Six strictly correlated electrons in a row of three Gaussian dots

On a continuous line, the density ρ is a sum of normalized peaks, with weights 3 for exp(−x²), 0.75 for exp(−(x − 4)²) and 2.25 for exp(−0.25(x − 6)²). Pairs at distance d repel with w = exp(−d/5)/d. V is the least mean repulsion of any plan, a joint distribution of the six positions with density ρ.

Bounds on the repulsion are rounded outwards (lower ones down, upper ones up). Gaps come from the printed numbers.

Let N(x) be the mean number to the left of x. For falling, convex w, Seidl's plan is optimal (Colombo, De Pascale and Di Marino): draw t uniformly from (0, 1), and put the electrons where N(x) = t, t + 1, t + 2, t + 3, t + 4 and t + 5. It keeps the count in every interval as steady as whole numbers allow. Here the electrons' territories meet at x = −0.30, 0.30, 2.00, 4.65 and 6.20.

To bound its energy, cut t into K equal slices. Since w is convex, a pair's mean repulsion in a slice is at least w at its mean distance (Jensen), and at most the chord of w there, drawn across all distances that the positions' ranges allow (w at the least, if they are unbounded). For K = 5, with the chords from unrounded positions:
t | ranges of the positions | mean positions | repulsion ≥ | ≤
0 to 0.2 | −∞ to −1.06, −0.30 to −0.18, 0.30 to 0.44, 2.00 to 3.34, 4.65 to 4.95, 6.20 to 6.52 | −1.3715, −0.2412, 0.3713, 2.9250, 4.8021, 6.3597 | 4.36 | 5.31
0.2 to 0.4 | −1.06 to −0.79, −0.18 to −0.06, 0.44 to 0.59, 3.34 to 3.76, 4.95 to 5.26, 6.52 to 6.88 | −0.9118, −0.1189, 0.5156, 3.5630, 5.1078, 6.6987 | 4.81 | 5.07
0.4 to 0.6 | −0.79 to −0.60, −0.06 to 0.06, 0.59 to 0.79, 3.76 to 4.07, 5.26 to 5.58, 6.88 to 7.31 | −0.686, 0.000, 0.686, 3.918, 5.420, 7.086 | 4.84 | 5.09
0.6 to 0.8 | −0.60 to −0.44, 0.06 to 0.18, 0.79 to 1.06, 4.07 to 4.36, 5.58 to 5.89, 7.31 to 7.91 | −0.516, 0.119, 0.911, 4.218, 5.731, 7.582 | 4.62 | 4.88
0.8 to 1 | −0.44 to −0.30, 0.18 to 0.30, 1.06 to 2.00, 4.36 to 4.65, 5.89 to 6.20, 7.91 to ∞ | −0.371, 0.241, 1.352, 4.507, 6.042, 8.560 | 4.00 | 4.60

Averaging over the slices, with the last upper bound standing for V in gap/V:
K | V ≥ | V ≤ | gap/V | time
1 | 4.36 | no bound | – | 0.02 s
2 | 4.46 | 7.53 | 67% | 0.03 s
5 | 4.526 | 4.990 | 10% | 0.06 s
20 | 4.554 | 4.593 | 0.86% | 0.2 s
100 | 4.55747 | 4.56012 | 0.058% | 0.8 s
500 | 4.557667 | 4.557924 | 0.0056% | 5 s

The dual certificate is the Kantorovich potential u, whose slope at x is the leftward force from the other electrons when one is at x. With u(−∞) = 0, uncertified and from unrounded positions:
x | ρ | N(x) | the others | u′ | u
−1 | 0.62 | 0.236 | −0.2, 0.5, 3.4, 5.0, 6.6 | 1.91 | 1.95
0 | 1.7 | 1.500 | −0.7, 0.7, 3.9, 5.4, 7.1 | 0.09 | 4.18
1 | 0.62 | 2.765 | −0.5, 0.2, 4.3, 5.8, 7.8 | −1.72 | 2.15
3 | 0.22 | 3.097 | −1.3, −0.2, 0.4, 4.8, 6.4 | 0.12 | 1.17
4 | 0.66 | 3.552 | −0.6, 0.0, 0.7, 5.5, 7.2 | 0.34 | 1.44
5 | 0.65 | 4.230 | −1.0, −0.2, 0.5, 3.4, 6.6 | −0.08 | 1.65
6 | 0.64 | 4.873 | −0.4, 0.2, 1.2, 4.5, 8.2 | −0.29 | 1.48
7 | 0.49 | 5.461 | −0.7, 0.0, 0.6, 3.9, 5.4 | −0.48 | 1.00
8 | 0.23 | 5.823 | −0.4, 0.2, 1.1, 4.4, 5.9 | −0.31 | 0.60
9 | 0.067 | 5.962 | −0.3, 0.3, 1.6, 4.6, 6.1 | −0.17 | 0.37

Moving the peaks, with their shapes fixed (K = 200):
centres | V ≥ | V ≤
0, 2, 3 | 7.2889 | 7.2900
0, 3, 4.5 | 5.34534 | 5.34631
0, 6, 9 | 3.8898 | 3.8911
0, 8, 12 | 3.6179 | 3.6192